A particle in a wavy disc with the harmonics 1 and 6

A hard wall follows (ρ cos t, ρ sin t), with ρ = 1 + 0.15 cos t + 0.02 cos 6t. Bound the lowest eigenvalue λ of the continuum −∇² inside.

Bounds, including those on the sums u and v, are rounded outwards (lower ones down, upper ones up). Percentages come from the printed bounds.

The area is 1.01145π, so Faber–Krahn gives λ ≥ 5.717. In polar coordinates, these two sums solve −∇²ψ = k²ψ exactly, for k = 2.37 and 2.42:

u = J₀(2.37r) + 0.35 J₁(2.37r) cos θ + 0.02 J₂(2.37r) cos 2θ + 0.01 J₃(2.37r) cos 3θ + 0.01 J₄(2.37r) cos 4θ − 0.21 J₅(2.37r) cos 5θ + 5.7 J₆(2.37r) cos 6θ
v = J₀(2.42r) + 0.38 J₁(2.42r) cos θ + 0.01 J₂(2.42r) cos 2θ + 0.01 J₃(2.42r) cos 3θ − 0.03 J₄(2.42r) cos 4θ − 0.25 J₅(2.42r) cos 5θ + 4.9 J₆(2.42r) cos 6θ

Along the part of the wall that symmetry doesn't repeat, with each term rounded to four decimals and left out if that gives zero:

t | r | u on the wall | v on the wall
0° | 1.170 | −0.1738 + 0.1465 + 0.0095 + 0.0027 + 0.0010 − 0.0065 + 0.0425 = 0.0219 | −0.1977 + 0.1517 + 0.0048 + 0.0028 − 0.0033 − 0.0084 + 0.0409 = −0.0092
15° | 1.145 | −0.1483 + 0.1479 + 0.0082 + 0.0018 + 0.0005 − 0.0015 = 0.0086 | −0.1729 + 0.1539 + 0.0041 + 0.0019 − 0.0015 − 0.0020 = −0.0165
30° | 1.110 | −0.1110 + 0.1401 + 0.0046 − 0.0004 + 0.0044 − 0.0319 = 0.0058 | −0.1362 + 0.1467 + 0.0023 + 0.0014 + 0.0058 − 0.0307 = −0.0107
45° | 1.106 | −0.1068 + 0.1150 − 0.0017 − 0.0009 + 0.0036 = 0.0092 | −0.1321 + 0.1206 − 0.0018 + 0.0028 + 0.0047 = −0.0058
60° | 1.095 | −0.0945 + 0.0826 − 0.0046 − 0.0023 − 0.0004 − 0.0024 + 0.0296 = 0.0080 | −0.1199 + 0.0868 − 0.0023 − 0.0024 + 0.0013 − 0.0032 + 0.0285 = −0.0112
75° | 1.039 | −0.0293 + 0.0459 − 0.0076 − 0.0015 + 0.0004 − 0.0037 = 0.0042 | −0.0553 + 0.0485 − 0.0039 − 0.0015 − 0.0011 − 0.0048 = −0.0181
90° | 0.980 | 0.0434 − 0.0084 + 0.0006 − 0.0160 = 0.0196 | 0.0174 − 0.0043 − 0.0019 − 0.0154 = −0.0042
105° | 0.961 | 0.0675 − 0.0493 − 0.0071 + 0.0012 + 0.0003 + 0.0026 = 0.0152 | 0.0415 − 0.0526 − 0.0036 + 0.0013 − 0.0009 + 0.0034 = −0.0109
120° | 0.945 | 0.0884 − 0.0963 − 0.0040 + 0.0017 − 0.0003 + 0.0012 + 0.0130 = 0.0037 | 0.0626 − 0.1030 − 0.0021 + 0.0018 + 0.0008 + 0.0016 + 0.0126 = −0.0257
135° | 0.894 | 0.1560 − 0.1401 + 0.0010 − 0.0004 − 0.0014 = 0.0151 | 0.1308 − 0.1507 + 0.0011 + 0.0013 − 0.0018 = −0.0193
150° | 0.850 | 0.2154 − 0.1745 + 0.0036 − 0.0002 − 0.0013 − 0.0071 = 0.0359 | 0.1910 − 0.1884 + 0.0018 + 0.0006 − 0.0017 − 0.0069 = −0.0036
165° | 0.855 | 0.2086 − 0.1943 + 0.0062 − 0.0009 + 0.0002 + 0.0004 = 0.0202 | 0.1841 − 0.2097 + 0.0032 − 0.0010 − 0.0006 + 0.0005 = −0.0235
180° | 0.870 | 0.1883 − 0.2002 + 0.0073 − 0.0014 + 0.0004 + 0.0017 + 0.0082 = 0.0043 | 0.1635 − 0.2157 + 0.0038 − 0.0015 − 0.0012 + 0.0022 + 0.0079 = −0.0410

A fine grid with a bound on the second derivative proves u ≥ 0.0027 and v ≤ −0.0031 on the whole wall. As v(0) = 1, a nodal domain of v lies inside, so λ ≤ 2.42² = 5.8564. If u were negative somewhere inside, that nodal domain would have the level 2.37², and so by Faber–Krahn an area of at least 1.029π. The area 1.01145π is too small. So u is positive, and by Barta λ ≥ 2.37² = 5.6169, which falls short of the first bound. Linear programs for the coefficients, which must leave a margin for the gaps in the grid, give:

highest order | lower | upper | gap/upper | time
0 | 4.22 | 8.07 | 48% | 0.3 s
1 | 5.44 | 6.03 | 9.8% | 0.4 s
2 | 5.49 | 5.96 | 7.9% | 0.4 s
4 | 5.49 | 5.96 | 7.9% | 0.5 s
7 | 5.703 | 5.762 | 1.0% | 0.7 s
11 | 5.724 | 5.741 | 0.30% | 1.0 s
17 | 5.7313 | 5.7341 | 0.049% | 1.5 s

The best lower bound, 5.7313, beats Faber–Krahn by 0.25%.